Flux 0 or π in the spinless t–V model on a chain with four-rings and six sites per cell

Spinless fermions move on an infinite one-dimensional lattice with sites A, B, C, D, E and F in each cell. Each cell's bonds, with the far end's cell offset in brackets, are of four types:
  α: A–B, D–F
  β: A–E, B–C, C–D, E–F
  γ: C–E
  δ: C–E(1)
Coordination numbers are 2 for A, B, D and F, and 4 for C and E.

  H = Σ_bonds [−t T_ij + V n_i n_j],

with T_ij = c†_i c_j + h.c. and n_i = c†_i c_i. Here t = 1 and V = 1.5. In a second model t has the opposite sign on C–E, in every cell. Which has the lower ground-state energy per site e, at n = 1/6, 1/3, 1/2, 2/3 and 5/6 fermions per site?

Bounds are rounded outwards (lower ones down, upper ones up). Gaps come from the printed numbers.

Only the product of signs around a ring matters. The mean diagonal element of the k-th power of the matrix −t_ij sums closed walks of k steps. For k = 2 to 6 it is 8/3, 0, 16, 0 and 350/3 in the first model, and 8/3, 0, 32/3, 0 and 158/3 in the second, so rings of four sites tell them apart.

Lower bounds come from Anderson's argument. In a symmetry-averaged state equivalent terms have equal means, so one cell of H − μ Σ n_i has the same mean as any cluster operator h with the same total coefficient for each type of term. That mean is at least the lowest level of h over all particle numbers. The equivalent sites are A ~ B ~ D ~ F and C ~ E. In the second model the symmetries may change signs of c, so within a type a hopping on a reversed bond counts with a minus sign. The coefficients are optimized on the sites A0 B0 C0 D0 E0 E1, and then on A0 B0 C0 D0 E0 F0 A1 B1 C1 D1 E1 F1 E2, there with T_ij and n_i n_j allowed on further pairs, in 5 s a point. Sites are named by position, so B1 is site B of cell 1. Upper bounds are from matrix-product states of bond dimension up to 56. The gap between the two is given relative to the energy that the upper bound gains over uncorrelated sites, filled at random.

For the first model at n = 1/2, with sites numbered from 1 as listed, the coefficients on six sites, at μ = 1.87, round to
  h = −2 T_12 − 1.18 T_15 − 1.72 T_23 − 1.1 T_34 − T_35 − T_36 + 3 n_1 n_2 + 1.34 n_1 n_5 + 4.58 n_2 n_3 + 0.08 n_3 n_4 + 1.5 n_3 n_5 + 1.5 n_3 n_6 − 2.91 n_1 − 4.34 n_2 − 0.23 n_4 − 2.48 n_3 − 1.08 n_5 − 0.18 n_6.
With 0, 1, 2, … fermions the lowest levels are about 0.00, −6.52, −8.302, −8.301, −8.303, −6.10, 0.78. The proved minimum gives e ≥ [−8.3027 + 1.87 × 3]/6 ≥ −0.4488. A separate certificate, not shown, has less rounded coefficients, and its own minimum over all particle numbers gives −0.4487.

For the second, the coefficients on six sites, at μ = 2.06, round to
  h = −2 T_12 − 0.64 T_15 − 1.85 T_23 − 1.51 T_34 + T_35 − T_36 + 3 n_1 n_2 + 1.22 n_1 n_5 + 3.93 n_2 n_3 + 0.85 n_3 n_4 + 1.5 n_3 n_5 + 1.5 n_3 n_6 − 3.23 n_1 − 4.49 n_2 − 0.52 n_4 − 2.63 n_3 − 0.99 n_5 − 0.5 n_6.
The levels are about 0.00, −6.65, −9.311, −9.309, −9.307, −7.14, −0.36. The proved minimum gives e ≥ [−9.3112 + 2.06 × 3]/6 ≥ −0.5219. A separate certificate with less rounded coefficients gives −0.5216.

The table's other lower bounds, including all those on 13 sites, come from separate certificates that are not shown. Unless stated otherwise, what follows uses the better lower bound in each row.
n | model | lower bound, 6 sites | lower bound, 13 sites | upper bound | uncorrelated sites | gap
1/6 | first | −0.4571 | −0.4111 | −0.4084 | 0.0556 | 0.58%
1/6 | second | −0.3814 | −0.3518 | −0.3496 | 0.0556 | 0.54%
1/3 | first | −0.5789 | −0.5286 | −0.5273 | 0.2222 | 0.17%
1/3 | second | −0.5823 | −0.4991 | −0.4935 | 0.2222 | 0.78%
1/2 | first | −0.4487 | −0.4125 | −0.4070 | 0.5000 | 0.61%
1/2 | second | −0.5216 | −0.4991 | −0.4973 | 0.5000 | 0.18%
2/3 | first | 0.0074 | 0.0817 | 0.0892 | 0.8889 | 0.94%
2/3 | second | −0.0057 | 0.0170 | 0.0179 | 0.8889 | 0.10%
5/6 | first | 0.7073 | 0.7390 | 0.7499 | 1.3889 | 1.7%
5/6 | second | 0.7326 | 0.7618 | 0.7705 | 1.3889 | 1.4%

The second energy minus the first lies, at
  n = 1/6: between −0.3518 + 0.4084 = 0.0566 and −0.3496 + 0.4111 = 0.0615, so the first model is lower.
  n = 1/3: between −0.4991 + 0.5273 = 0.0282 and −0.4935 + 0.5286 = 0.0351, so the first model is lower.
  n = 1/2: between −0.4991 + 0.4070 = −0.0921 and −0.4973 + 0.4125 = −0.0848, so the second model is lower.
  n = 2/3: between 0.0170 − 0.0892 = −0.0722 and 0.0179 − 0.0817 = −0.0638, so the second model is lower.
  n = 5/6: between 0.7618 − 0.7499 = 0.0119 and 0.7705 − 0.7390 = 0.0315, so the first model is lower.
The 6-site bounds already decide n = 1/6 and 1/2. By continuity the two energies cross between n = 1/3 and 1/2, and between n = 2/3 and 5/6.